Model of an ion on sidebands of two modes: which of two sectors lies lower

A doublet (σz = ±1, σ₊ = σ₋† = |↑⟩⟨↓|) couples to untruncated oscillators a and b. In units of a's quantum,
H = a†a + b†b + 0.1σz + 0.2(a²σ₊ + a†²σ₋) + 0.8(b†σ₊ + bσ₋).
E₁ is the lowest energy among the states that H connects to |0,0,↓⟩ (no quanta in a, none in b), and E₂ the same for |0,0,↑⟩. Enclose E₂ − E₁.

Bounds, which may include a small safety margin, are rounded outwards (lower ones down, upper ones up), and pivots are rounded down. Gaps come from the printed numbers.

First sector. a²σ₊ annihilates |0,0,↓⟩, and b†σ₊ and a†²σ₋ alternately generate |0,0,↓⟩, |0,1,↑⟩, |2,1,↓⟩, |2,2,↑⟩, |4,2,↓⟩, …. In this chain d(n) = ⟨n|H|n⟩ and β(n) = ⟨n−1|H|n⟩², counting sites from 0.
|2j,j,↓⟩: d(2j) = 2j + j − 0.1 = 3j − 0.1, β(2j) = 0.04(2j)(2j−1).
|2j,j+1,↑⟩: d(2j+1) = 2j + (j+1) + 0.1 = 3j + 1.1, β(2j+1) = 0.64(j+1).
Thus d = −0.1, 1.1, 2.9, 4.1, 5.9, 7.1, 8.9, 10.1, … and β = 0, 0.64, 0.08, 1.28, 0.48, 1.92, 1.2, 2.56, ….

Second sector. bσ₋ annihilates |0,0,↑⟩, and a†²σ₋ and b†σ₊ alternately generate |0,0,↑⟩, |2,0,↓⟩, |2,1,↑⟩, |4,1,↓⟩, |4,2,↑⟩, ….
|2j,j,↑⟩: d(2j) = 2j + j + 0.1 = 3j + 0.1, β(2j) = 0.64j.
|2j+2,j,↓⟩: d(2j+1) = (2j+2) + j − 0.1 = 3j + 1.9, β(2j+1) = 0.04(2j+2)(2j+1).
Thus d = 0.1, 1.9, 3.1, 4.9, 6.1, 7.9, 9.1, 10.9, … and β = 0, 0.08, 0.64, 0.48, 1.28, 1.2, 1.92, 2.24, ….

In the first sector, ψ = (20, −10, 1) has Σψ² = 501 and Σdψ² = −40 + 110 + 2.9 = 72.9, and the links subtract 2(200√0.64 + 10√0.08) ≥ 325.65, so ⟨H⟩ ≤ (72.9 − 325.65)/501 ≤ −0.504. For any weight q > 0, a link can lower the energy by at most qψ(n)² + (β/q)ψ(n−1)², by a completed square. So H ≥ diag R, with R(n) = d(n) − q(n) − β(n+1)/q(n+1) and q(0) = 0. In the second sector, q(2j) = 2.5j and q(2j+1) = 2j+2 give
R(2j) = 3j + 0.1 − 2.5j − 0.04(2j+1) = 0.42j + 0.06,
R(2j+1) = 3j + 1.9 − (2j+2) − 0.256 = j − 0.356.
Beyond site 3, R(n) ≥ R(4) = 0.9 ≥ x = 0.049, so there the pivots of H − x, eliminated inwards by p(n) = d(n) − x − β(n+1)/p(n+1), are at least q(n). From q(4) = 5, rounding down:
p(3): 4.851 − 1.28/5 → 4.595
p(2): 3.051 − 0.48/4.595 → 2.946
p(1): 1.851 − 0.64/2.946 → 1.633
p(0): 0.051 − 0.08/1.633 → 0.002
All are positive, so E₂ ≥ 0.049 > −0.504 ≥ E₁.

Conversely, for E₂, ψ = (50, −9, 2) has Σψ² = 2585 and Σdψ² = 250 + 153.9 + 12.4 = 416.3, and the links subtract 2(450√0.08 + 18√0.64) ≥ 283.3, so ⟨H⟩ ≤ (416.3 − 283.3)/2585 ≤ 0.052. For E₁, q(2j) = 1.25(2j) and q(2j+1) = 2(j+1) give
R(2j) = 3j − 0.1 − 1.25(2j) − 0.32 = 0.5j − 0.42,
R(2j+1) = 3j + 1.1 − 2(j+1) − 0.032(2j+1) = 0.936j − 0.932.
Beyond site 3, R(n) ≥ R(4) = 0.58 ≥ x = −0.507, and from q(4) = 5:
p(3): 4.607 − 0.48/5 → 4.511
p(2): 3.407 − 1.28/4.511 → 3.123
p(1): 1.607 − 0.08/3.123 → 1.581
p(0): 0.407 − 0.64/1.581 → 0.002
Hence 0.553 ≤ E₂ − E₁ ≤ 0.052 + 0.507 = 0.559.

With more digits, and the two gaps' sum relative to the splitting of about 0.556:
last site kept | E₁ | E₂ | both gaps/splitting | decided | time
1 | [−0.5065, −0.4999] | [0.0498, 0.0567] | 0.024 | yes | 6 ms
2 | [−0.50525, −0.50474] | [0.05093, 0.05119] | 0.0014 | yes | 5 ms
3 | [−0.5051791, −0.5051691] | [0.050970, 0.050983] | 4.1e-5 | yes | 7 ms
So 0.556139 ≤ E₂ − E₁ ≤ 0.556163 from the last row, against 0.2 without the coupling. The last row's upper states have ⟨a†a⟩ ≈ 0.00354, ⟨b†b⟩ ≈ 0.206 and ⟨σz⟩ ≈ −0.592, against ⟨a†a⟩ ≈ 0.0626, ⟨b†b⟩ ≈ 0.00218 and ⟨σz⟩ ≈ 0.942 (uncertified).

With the couplings scaled by λ:
λ | E₂ − E₁
0.25 | [0.229, 0.230]
0.5 | [0.310, 0.311]
0.75 | [0.424, 0.425]
1 | [0.556, 0.557]
1.25 | [0.694, 0.695]
1.5 | [0.831, 0.832]
2 | [1.06, 1.07]